Free energy of the spin-½ transverse-field Ising antiferromagnet on the NbO net with two types of bond at T = 2

The infinite NbO net has sites A, B and C in each cell (x,y,z). With a bare letter meaning cell 0, the bonds of type 1 are the translates of A–B, A–B(−1,−1,0), A–C and A–C(−1,0,−1); those of type 2 are the translates of B–C(0,1,0) and B–C(0,0,−1). Each site has Pauli matrices X, Y, Z, and H is the sum of XᵢXⱼ over bonds of type 1, (1/2) XᵢXⱼ over bonds of type 2 and −Zᵢ over sites. Bound f = −T ln tr e^(−H/T) per site.

Bounds are rounded outwards (lower ones down, upper ones up). Gaps and their scale Δ come from the printed numbers, and Δ is rounded up.

Cover the lattice with copies of a tile of N sites. The product of their Gibbs states gives Nf ≤ −T ln tr e^(−H_tile/T) + ⟨cut bonds⟩ (Gibbs–Bogoliubov).

The tile 1 = A, 2 = B, 3 = C has these levels.
even number of ↓: on ↑↑↑, ↑↓↓, ↓↑↓, ↓↓↑, [−3, 0, 1, 1; 0, 1, 1, 1; 1, 1, 1, 0; 1, 1, 0, 1] gives −3.494, −0.110, 1, 2.604
odd number of ↓: on ↑↑↓, ↑↓↑, ↓↑↑, ↓↓↓, [−1, 0, 1, 1; 0, −1, 1, 1; 1, 1, −1, 0; 1, 1, 0, 3] gives −2.604, −1, 0.110, 3.494
With them unrounded, the trace is e^(1.75) + e^(1.30) + e^(1/2) + e^(0.05) + e^(−0.05) + … ≈ 14.118, and the cut bonds average zero, so f ≤ −1.7649.

These are the bounds from the tiles found to keep the most squared coupling, with times that leave out that search.
N | bonds kept | f ≤ | time
3 | 2 of 6 | −1.7649 | <0.01 s
6 | 5 of 12 | −1.8000 | <0.01 s
9 | 8 of 18 | −1.8117 | 0.05 s

Now order the sites by z, then y, then x, then letter. Give each a shield, a few earlier sites, and let h be its bonds to earlier sites plus its field. By strong subadditivity, f is at least the mean over sites of ⟨h⟩ − T[S(site and shield) − S(shield)]. Each term alone is at least −T ln λmax(R), where R is e^(−h/T) traced over the site.
A has the earlier neighbours B(−1,−1,0), C(−1,0,−1), and R has eigenvalues 2.255 (×2), 3.386 (×2). Its shield then grows by B(0,−1,0), C(0,0,−1).
B has the earlier neighbours A, C(0,0,−1), and R has eigenvalues 2.321 (×2), 2.869 (×2). Its shield then grows by C(0,1,−1), C(1,1,−1).
C has the earlier neighbours A, B(0,−1,0), and R has eigenvalues 2.321 (×2), 2.869 (×2). Its shield then grows by C(−1,0,0), C(0,−1,0).
So −(2/3) ln(3.386 × 2.869 × 2.869) gives f ≥ −2.22. The Markov entropy decomposition instead minimizes that mean over density matrices that agree wherever their images under H's symmetries overlap, with shields grown to k sites. Its gap to the best tiling's f ≤ −1.8117 is given relative to Δ = 0.646, the most that the best lower bound lets f lie below −T ln 2.
k | unknown averages | f ≥ | gap/Δ | time
2 | 26 | −2.1607 | 54% | 0.2 s
3 | 155 | −2.0577 | 38% | 0.4 s
4 | 606 | −2.0318 | 34% | 2 s

These are some uncertified averages in the density matrices that attain those bounds, with a dash where none of them holds the sites.
average | k = 2 | k = 3 | k = 4
⟨XX⟩ on A, B | −0.619 | −0.596 | −0.586
⟨XX⟩ on B, C(0,1,0) | −0.608 | −0.506 | −0.469
⟨Z⟩ on A | 0.275 | 0.306 | 0.307
⟨Z⟩ on B | 0.313 | 0.340 | 0.344
⟨XX⟩ on A, B(0,−1,0) | 0.916 | 0.577 | 0.466
⟨XX⟩ on B(−1,−1,0), C(−1,0,−1) | 0.906 | 0.550 | 0.572
⟨XX⟩ on B(−1,−1,0), B(0,−1,0) | – | −0.506 | −0.467
⟨XX⟩ on C(−1,0,−1), B(0,−1,0) | – | −0.876 | −0.468
⟨XX⟩ on A, C(0,1,−1) | – | −0.863 | −0.891

With translations as the only lattice symmetry, k = 3 gives −2.1077. For comparison, the high-temperature series −T ln 2 − (5/4)T⁻¹ + (67/96)T⁻³ is no bound. It is set beside the bounds on f here.
T | k = 3 ≥ | tiles ≤ | series
8 | −5.710 | −5.662 | −5.700
4 | −3.111 | −3.001 | −3.074
2 | −2.058 | −1.811 | −1.924
1 | −1.832 | −1.383 | −1.245
1/2 | −1.822 | −1.274 | 2.737